A massless particle in the Morse potential: local-energy bounds for a nonlocal operator

In the continuum in three dimensions (ħ = c = 1), H = |p| + V(r), where |p| = √(−∇²) and V = 80(2e^(−2r) − 2e^(−r)). Bound the lowest level E for ℓ = 0, ℓ = 1 and ℓ = 3. Gaps are relative to the binding energy.

Bounds are rounded outwards (lower ones down, upper ones up). Gaps come from the printed numbers.

Dividing out r^ℓ turns each sector into the radial problem in D = 3 + 2ℓ dimensions. The kernel of |p| is negative off the diagonal, so Barta's inequality survives: E ≥ inf L, with L = V + (|p|ψ)/ψ, for any positive ψ. Take ψ = z^h Q(z), with z = a²/(a² + r²), h = (D + 1)/2 and a polynomial Q. Since z^h is the Poisson kernel, |p| acts on it by a derivative in a, and further derivatives give |p|z^(h+j) = z^h Tⱼ(z)/a, with T₀ = 2hz − 1 and Tⱼ₊₁ = Tⱼ + [Tⱼ/2 − (1 − z)(hTⱼ + zTⱼ′)]/(h + j). For each number of terms, a is chosen anew and linear programs choose Q, which is rounded to integers, and interval arithmetic proves each infimum. The tables show L at a few radii, the Ritz upper bound from the same functions, and the gap between the two bounds.

For ℓ = 0, D = 3, and the recursion starts with T₀ = −1 + 4z, T₁ = −1/4 − 2z + 6z², T₂ = −1/8 − z/2 − 3z² + 8z³ and T₃ = −5/64 − z/4 − 3z²/4 − 4z³ + 10z⁴.
- a = 1 and Q = 1 give L = V + (−1 + 4z) ≥ −38.4, tightest at r ≈ 0.72. This ψ has ⟨|p|⟩ = 3/2 and ⟨V⟩ ≈ −34.536.
- a = 0.8 and Q = 22 − 21z give L = V + (−335 + 2600z − 2520z²)/(16Q) ≥ −38, tightest at r ≈ 0.72.
- a = 0.5 and Q = 9 − 22z + 14z² give L = V + (−21 + 292z − 696z² + 448z³)/(2Q) ≥ −37.7, tightest at r ≈ 0.75.
- a = 1.2 and Q = 13 − 87z + 184z² − 109z³ give L = V + (−1835 + 51600z − 317520z² + 610560z³ − 348800z⁴)/(384Q) ≥ −37.38, tightest at r ≈ 0.75.
- a = 0.8 and Q = 98 − 1129z + 4808z² − 8869z³ + 7389z⁴ − 2296z⁵ give L ≥ −36.64, tightest at r ≈ 0.78 and 1.3.
terms | L(0.15) | L(0.4) | L(0.8) | L(2) | L(4) | lower | upper | gap | lower bound's time
1 | −16.3 | −32.9 | −38.2 | −18.9 | −3.6 | −38.4 | −33.03 | 15% | 6 ms
2 | −25.6 | −33.8 | −37.8 | −18.8 | −3.6 | −38 | −33.42 | 13% | 0.1 s
3 | −13.3 | −35.5 | −37.5 | −19.1 | −3.8 | −37.7 | −34.92 | 7.6% | 0.2 s
4 | −25.20 | −33.13 | −37.32 | −21.24 | −2.66 | −37.38 | −36.129 | 3.4% | 0.3 s
6 | −22.82 | −36.48 | −36.63 | −18.70 | −2.77 | −36.64 | −36.348 | 0.80% | 2.3 s
With up to eight terms Ritz reaches −36.401, which leaves a gap of 0.66% of the binding energy, itself about 36.4.

For ℓ = 1, D = 5, and the recursion starts with T₀ = −1 + 6z, T₁ = −1/6 − 2z + 8z², T₂ = −1/16 − 3z/8 − 3z² + 10z³ and T₃ = −1/32 − 3z/20 − 3z²/5 − 4z³ + 12z⁴.
- a = 1 and Q = 1 give L = V + (−1 + 6z) ≥ −37.1, tightest at r ≈ 0.74. This ψ has ⟨|p|⟩ = 5/2 and ⟨V⟩ ≈ −35.741.
- a = 0.8 and Q = 21 − 20z give L = V + (−265 + 2490z − 2400z²)/(12Q) ≥ −36.9, tightest at r ≈ 0.74.
- a = 0.5 and Q = 4 − 11z + 8z² give L = V + (−16 + 258z − 672z² + 480z³)/(3Q) ≥ −36.57, tightest at r ≈ 0.78.
- a = 1.2 and Q = 19 − 113z + 215z² − 120z³ give L = V + (−2365 + 66570z − 354480z² + 631200z³ − 345600z⁴)/(288Q) ≥ −36.25, tightest at r ≈ 0.77.
- a = 0.8 and Q = 87 − 1019z + 4402z² − 8268z³ + 7029z⁴ − 2230z⁵ give L ≥ −35.7, tightest at r ≈ 0.47, 0.80 and 1.3.
terms | L(0.15) | L(0.5) | L(1) | L(2) | L(5) | lower | upper | gap | lower bound's time
1 | −14.3 | −34.4 | −35.2 | −18.5 | −1.8 | −37.1 | −33.24 | 11% | 9 ms
2 | −24.1 | −34.6 | −35.1 | −18.6 | −1.9 | −36.9 | −33.71 | 9.0% | 0.2 s
3 | −5.81 | −34.85 | −35.23 | −19.02 | −2.23 | −36.57 | −34.74 | 5.2% | 0.2 s
4 | −25.11 | −34.16 | −35.45 | −17.95 | −0.99 | −36.25 | −35.304 | 2.7% | 0.2 s
6 | −19.23 | −35.65 | −35.43 | −18.02 | −1.14 | −35.7 | −35.501 | 0.56% | 2.9 s
With up to eight terms Ritz reaches −35.531, which leaves a gap of 0.48% of the binding energy, itself about 35.5.

For ℓ = 3, D = 9, and the recursion starts with T₀ = −1 + 10z, T₁ = −1/10 − 2z + 12z², T₂ = −1/40 − z/4 − 3z² + 14z³ and T₃ = −1/112 − z/14 − 3z²/7 − 4z³ + 16z⁴.
- a = 1 and Q = 1 give L = V + (−1 + 10z) ≥ −34.6, tightest at r ≈ 0.78. This ψ has ⟨|p|⟩ = 9/2 and ⟨V⟩ ≈ −36.453.
- a = 0.6 and Q = 9 − 25z + 18z² give L = V + (−139 + 2710z − 7080z² + 5040z³)/(12Q) ≥ −34.09, tightest at r ≈ 0.81.
- a = 1.2 and Q = 29 − 159z + 281z² − 150z³ give L = V + (−2630 + 76785z − 376140z² + 634760z³ − 336000z⁴)/(168Q) ≥ −33.87, tightest at r ≈ 0.80.
- a = 1 and Q = 7 + 161z − 1611z² + 5009z³ − 6158z⁴ + 2626z⁵ give L ≥ −33.52, tightest at r ≈ 0.53 and 0.83.
- With two terms the search removed under 15% of the error, so no bound is listed.
terms | L(0.15) | L(0.5) | L(1) | L(2) | L(5) | lower | upper | gap | lower bound's time
1 | −10.4 | −31.2 | −33.2 | −17.7 | −1.7 | −34.6 | −31.95 | 7.9% | 8 ms
3 | 0.95 | −33.27 | −33.19 | −18.26 | −2.05 | −34.09 | −32.961 | 3.4% | 0.3 s
4 | −24.72 | −31.56 | −33.44 | −16.44 | −0.92 | −33.87 | −33.234 | 1.9% | 0.4 s
6 | −2.85 | −33.45 | −33.40 | −16.68 | −1.56 | −33.52 | −33.401 | 0.36% | 1.3 s
With up to eight terms Ritz reaches −33.407, which leaves a gap of 0.34% of the binding energy, itself about 33.4.

The step from ℓ = 0 to ℓ = 1 is between 0.70 and 1.11.